A ground-state bootstrap for a spin-½ chain with XX, XZ and X terms

Each site n ∈ ℤ has a spin ½, with Pauli matrices Xₙ, Yₙ, Zₙ, and

H = Σₙ [XₙXₙ₊₁ + 2 XₙZₙ₊₁ + 0.5 Xₙ].

Without a trial state, bound ⟨XₙXₙ₊₁⟩ and the energy per site, e, in every translation-invariant ground state.

Bounds are rounded outwards (lower ones down, upper ones up). Widths and percentages come from the printed bounds.

A ground state is stationary and no local operator A can lower its energy, so ⟨[H, A]⟩ = 0 and ⟨A†[H, A]⟩ ≥ 0. Here

[H, Xₙ] = 2i(2Xₙ₋₁Yₙ),
[H, Yₙ] = 2i(0.5Zₙ − 2Xₙ₋₁Xₙ + Xₙ₋₁Zₙ + ZₙXₙ₊₁ + 2ZₙZₙ₊₁),
[H, Zₙ] = 2i(−0.5Yₙ − Xₙ₋₁Yₙ − YₙXₙ₊₁ − 2YₙZₙ₊₁).

A semidefinite program over locally translation-invariant density matrices on three spins gives only ⟨XₙXₙ₊₁⟩ ≥ −1. Each line adds one equation, or the real part of one inequality, rescaled and with its strings translated to the origin. It was picked for its gain and brevity, from up to 12 violated ones tried at that step. Its value at the previous optimum and the program's new bound follow.
- A = Y₂ + 2iX₁X₂ + iZ₁X₂: ⟨X₁ − Z₁ + 18X₁Z₂ − 2Y₁Y₂ − 2Z₁X₂ + 4Z₁Z₂⟩ ≤ −8 (was 0.00), and now ⟨XₙXₙ₊₁⟩ ≥ −0.759.
- A = 2X₂ − iX₁Y₂: ⟨X₁ + 4X₁X₂ + 28X₁Z₂⟩ ≤ −16 (was −15.68), and now ⟨XₙXₙ₊₁⟩ ≥ −0.754.
- A = Y₁: ⟨Z₁ − 4X₁X₂ + 2X₁Z₂ + 2Z₁X₂ + 4Z₁Z₂⟩ = 0 (was 1.04), and now ⟨XₙXₙ₊₁⟩ ≥ −0.709.
- A = 2X₁ + 2Z₁ + iY₁Z₂: ⟨3X₁ + 2X₁X₂ + 18X₁Z₂ − 4Z₁X₂ − 8Z₁Z₂ − 4X₁Z₃⟩ ≤ −8 (was −7.84), and now ⟨XₙXₙ₊₁⟩ ≥ −0.707.

Starting afresh from ⟨XₙXₙ₊₁⟩ ≤ 1:
- A = Z₁ + iY₁X₂: ⟨X₁ + 2X₁X₂ + 2X₁Z₂ + X₁X₃⟩ ≤ −1 (was 3.00), and now ⟨XₙXₙ₊₁⟩ ≤ 0.348.
- A = Y₁ − 3iZ₁X₂: ⟨4X₁ + 10X₁X₂ + 2X₁Z₂ + 3X₁X₃⟩ ≤ −3 (was 0.55), and now ⟨XₙXₙ₊₁⟩ ≤ 0.070.
- A = Y₁X₂: ⟨2Z₁ + Z₁X₂ − 4X₁X₂X₃ + 2X₁Z₂X₃⟩ = 0 (was 0.47), and now ⟨XₙXₙ₊₁⟩ ≤ 0.061.
- A = X₁Y₂: ⟨4X₁ − 2Z₁ − X₁Z₂ − 4X₁Y₂Y₃ − 2X₁Z₂X₃ − 4X₁Z₂Z₃⟩ = 0 (was −1.61), and now ⟨XₙXₙ₊₁⟩ ≤ 0.052.

Starting afresh from e ≤ 2.104:
- A = Y₂ − iZ₂ − iX₁Z₂: ⟨17X₁ + 8Z₁ + 14X₁X₂ + 20X₁Z₂ + 4X₁X₃ + 8X₁Z₃ + 4X₁X₂X₃ + 8X₁X₂Z₃⟩ ≤ −6 (was 48.97), and now e ≤ 0.527.
- A = X₂ + 2iY₂ − 2X₁X₂: ⟨3X₁ + 4Z₁ − 4X₁X₂ − 17X₁Z₂⟩ ≥ 8 (was −5.82), and now e ≤ −0.376.
- A = Z₁ + 2iY₁X₂ + 2Z₁X₂: ⟨53X₁ + 40X₁X₂ + 20X₁Z₂ + 8X₁X₃ + 8X₁X₂X₃⟩ ≤ −16 (was 42.03), and now e ≤ −0.675.

The state may be averaged over complex conjugation and over the Pauli strings that commute with H, which settles many equations. With the remaining ones that fit the window (for single strings A within it), and the inequalities of all A on k adjacent spins, the bounds are as follows. Widths are those of e, relative to the estimate |e| ≈ 1.7092 from the trial state below.

spins | k | equations | ⟨XₙXₙ₊₁⟩ | e | width / |e| | time
3 | 2 | 5 | −0.642 to −0.092 | −1.762 to −1.314 | 26% | 0.08 s
4 | 3 | 22 | −0.592 to −0.299 | −1.762 to −1.523 | 14% | 0.5 s
5 | 3 | 92 | −0.581 to −0.338 | −1.7188 to −1.544 | 10% | 2 s
6 | 3 | 376 | −0.580 to −0.354 | −1.7188 to −1.556 | 9.5% | 36 s

A matrix-product state of bond dimension 16 has ⟨XₙXₙ₊₁⟩ = −0.5756 and proves e ≤ −1.7092. On five spins:

conditions | ⟨XₙXₙ₊₁⟩
equations only | −0.590 to 0.713
equations, k = 1 | −0.590 to 0.320
equations, k = 2 | −0.588 to −0.169
equations, k = 3 | −0.581 to −0.338
e ≤ −1.7092 only | −0.656 to −0.440
equations, k = 3, e ≤ −1.7092 | −0.581 to −0.541

On five spins positivity alone gives e ≥ −1.7204, and commutators raise that to −1.7188, closing about 14% of its gap to −1.7092. Without a trial state, the best bounds are −0.580 ≤ ⟨XₙXₙ₊₁⟩ ≤ −0.354 and −1.7188 ≤ e ≤ −1.556. They come from the first table's row for six spins. The programs' certificates are not printed.